Effective mass along ∇x from the ground state's density, in a simple cubic lattice with space group P2₁3

In the infinite continuum, H = −∇² + (∇²√ρ)/√ρ has ground state √ρ, where

ρ = 1 + 0.5 C₁ + 0.06 C₂
C₁ = cos x cos y cos z
C₂ = sin(2x + z) + sin(2x − z) + cyclic

For small k along ∇x the lowest band is φ|k|². Bound φ = m/m*, which is also a mean-field condensate's superfluid fraction at this density. “+ cyclic” adds the two images, under x → y → z → x, of all the terms before it in its sum.

Bounds are rounded outwards (lower ones down, upper ones up). Percentages come from the printed numbers.

For periodic u, the state √ρ exp(iκ(x + u)) has energy κ²J, where J = ⟨ρ|∇(x + u)|²⟩ is a mean over the cell. The best u is exact to order κ², so φ = min J. Subdividing the cell proves 0.36 ≤ ρ ≤ 1.64, so φ ≥ 0.36. By Cauchy–Schwarz, any conserved current also gives a lower bound. A uniform one gives φ ≥ 1/⟨1/ρ⟩ ≥ 0.95, and straight streamlines (Leggett) the mean of each line's harmonic mean, φ ≥ 0.95. At fixed x, ρ averages to 1, so no u(x) improves on φ ≤ 1.

Any u has a residual r = ∇·ρ∇(x + u), and correcting it would lower J by exactly ⟨r (−∇·ρ∇)⁻¹ r⟩. Replacing ρ there by its extremes puts the minimum between J − R/0.36 and J − R/1.64, where R = ⟨r (−∇²)⁻¹ r⟩. These 25 waves are needed, with −∇²f = tf:

wave | t | mean square
f₁ = sin x cos y cos z | 3 | 1/8
f₂ = cos 2x cos z | 5 | 1/4
f₃ = sin x sin 2y | 5 | 1/4
f₄ = cos x cos y | 2 | 1/4
f₅ = sin 2x | 4 | 1/2
f₆ = sin 2x sin y cos z | 6 | 1/8
f₇ = cos 2x cos y sin z | 6 | 1/8
f₈ = sin x cos 2y sin z | 6 | 1/8
f₉ = cos x sin 2y cos z | 6 | 1/8
f₁₀ = cos x cos y cos 2z | 6 | 1/8
f₁₁ = sin x sin y sin 2z | 6 | 1/8
f₁₂ = sin 2x cos 2y | 8 | 1/4
f₁₃ = sin 2x cos 2z | 8 | 1/4
f₁₄ = cos 3x cos y | 10 | 1/4
f₁₅ = sin x sin 3z | 10 | 1/4
f₁₆ = sin 2x cos 2y cos 2z | 12 | 1/8
f₁₇ = cos 3x sin 2y cos z | 14 | 1/8
f₁₈ = cos 3x cos y cos 2z | 14 | 1/8
f₁₉ = sin 2x sin 3y cos z | 14 | 1/8
f₂₀ = cos 2x cos y sin 3z | 14 | 1/8
f₂₁ = sin x sin 3y sin 2z | 14 | 1/8
f₂₂ = sin x cos 2y sin 3z | 14 | 1/8
f₂₃ = sin 4x | 16 | 1/2
f₂₄ = sin 4x cos 2z | 20 | 1/4
f₂₅ = sin 2x cos 4y | 20 | 1/4

∇x·∇C₁ = −f₁ and ∇x·∇C₂ = 4 f₂ − 2 f₃. So u = 0 has r = −0.5 f₁ + 0.24 f₂ − 0.12 f₃ and R = 0.5²×(1/8)/3 + 0.24²×(1/4)/5 + 0.12²×(1/4)/5 ≈ 0.01402, giving 0.961 ≤ φ ≤ 0.992. Next vary u in f₁, f₂ and f₃.

−∇·(C₁∇f₁) = (1/4) f₅ + (1/2) f₁₂ + (1/2) f₁₃ + (3/4) f₁₆
−∇·(C₂∇f₁) = f₆ + f₈ + f₁₀ − 2 f₁₄ + 2 f₁₅ − 3 f₁₈ + 3 f₁₉ + 3 f₂₂
−∇·(C₁∇f₂) = (1/2) f₄ + f₁₀ + (3/2) f₁₄ + 2 f₁₈
−∇·(C₂∇f₂) = 3 f₇ + 3 f₉ + 7 f₁₇ + 7 f₂₀ + 4 f₂₃ + 5 f₂₄
−∇·(C₁∇f₃) = f₆ + 2 f₁₉
−∇·(C₂∇f₃) = f₅ + 3 f₉ + 3 f₁₁ − 7 f₁₇ + 7 f₂₁ − 5 f₂₅

With coefficients c₁, c₂ and c₃, J = 1 + 0.125 c₁ − 0.12 c₂ + 0.06 c₃ + 0.375 c₁² + 1.25 c₂² + 1.25 c₃². Near its minimum, u = −0.17 f₁ + 0.05 f₂ − 0.02 f₃ has J ≈ 0.98601 and
r = 0.01 f₁ − 0.01 f₂ − 0.02 f₃ − 0.0125 f₄ + 0.02245 f₅ + 0.0202 f₆ − 0.009 f₇ + 0.0102 f₈ − 0.0054 f₉ − 0.0148 f₁₀ + 0.0036 f₁₁ + 0.0425 f₁₂ + 0.0425 f₁₃ − 0.0579 f₁₄ + 0.0204 f₁₅ + 0.06375 f₁₆ − 0.0294 f₁₇ − 0.0806 f₁₈ + 0.0506 f₁₉ − 0.021 f₂₀ + 0.0084 f₂₁ + 0.0306 f₂₂ − 0.012 f₂₃ − 0.015 f₂₄ − 0.006 f₂₅.
Then R ≈ 0.000488 (its largest parts being 17% from f₁₄, 13% from f₅ and 12% from f₁₈), so 0.9846 ≤ φ ≤ 0.9858. The best u has the symmetry of ∇x·∇ρ, and all such waves up to a cutoff give:

symmetrized waves in u | J ≤ | φ ≥ | φ ≤ | width/(1 − φ) | time
14 with t ≤ 5 | 0.98591 | 0.98487 | 0.98568 | 5.6% | 13 ms
31 with t ≤ 9 | 0.98578 | 0.98507 | 0.98562 | 3.8% | 80 ms
76 with t ≤ 17 | 0.985504 | 0.985460 | 0.985494 | 0.23% | 3 ms
173 with t ≤ 29 | 0.9854868 | 0.9854824 | 0.9854858 | 0.023% | 4 ms
388 with t ≤ 51 | 0.98548496 | 0.98548479 | 0.98548493 | 0.00096% | 0.1 s

So 1.01472886 ≤ m*/m ≤ 1.01472901. Second order in ρ − 1 gives 1 − 0.01402, which is provably too high, by about 3.4% of 1 − φ.

Changing the modulation gives:

ρ | second order | certified φ
1 + 0.25 C₁ + 0.03 C₂ | 0.9965 | [0.9964, 0.9965]
1 + 0.06 C₂ | 0.9964 | [0.9963, 0.9964]
1 + 0.5 C₁ | 0.9896 | [0.9893, 0.9894]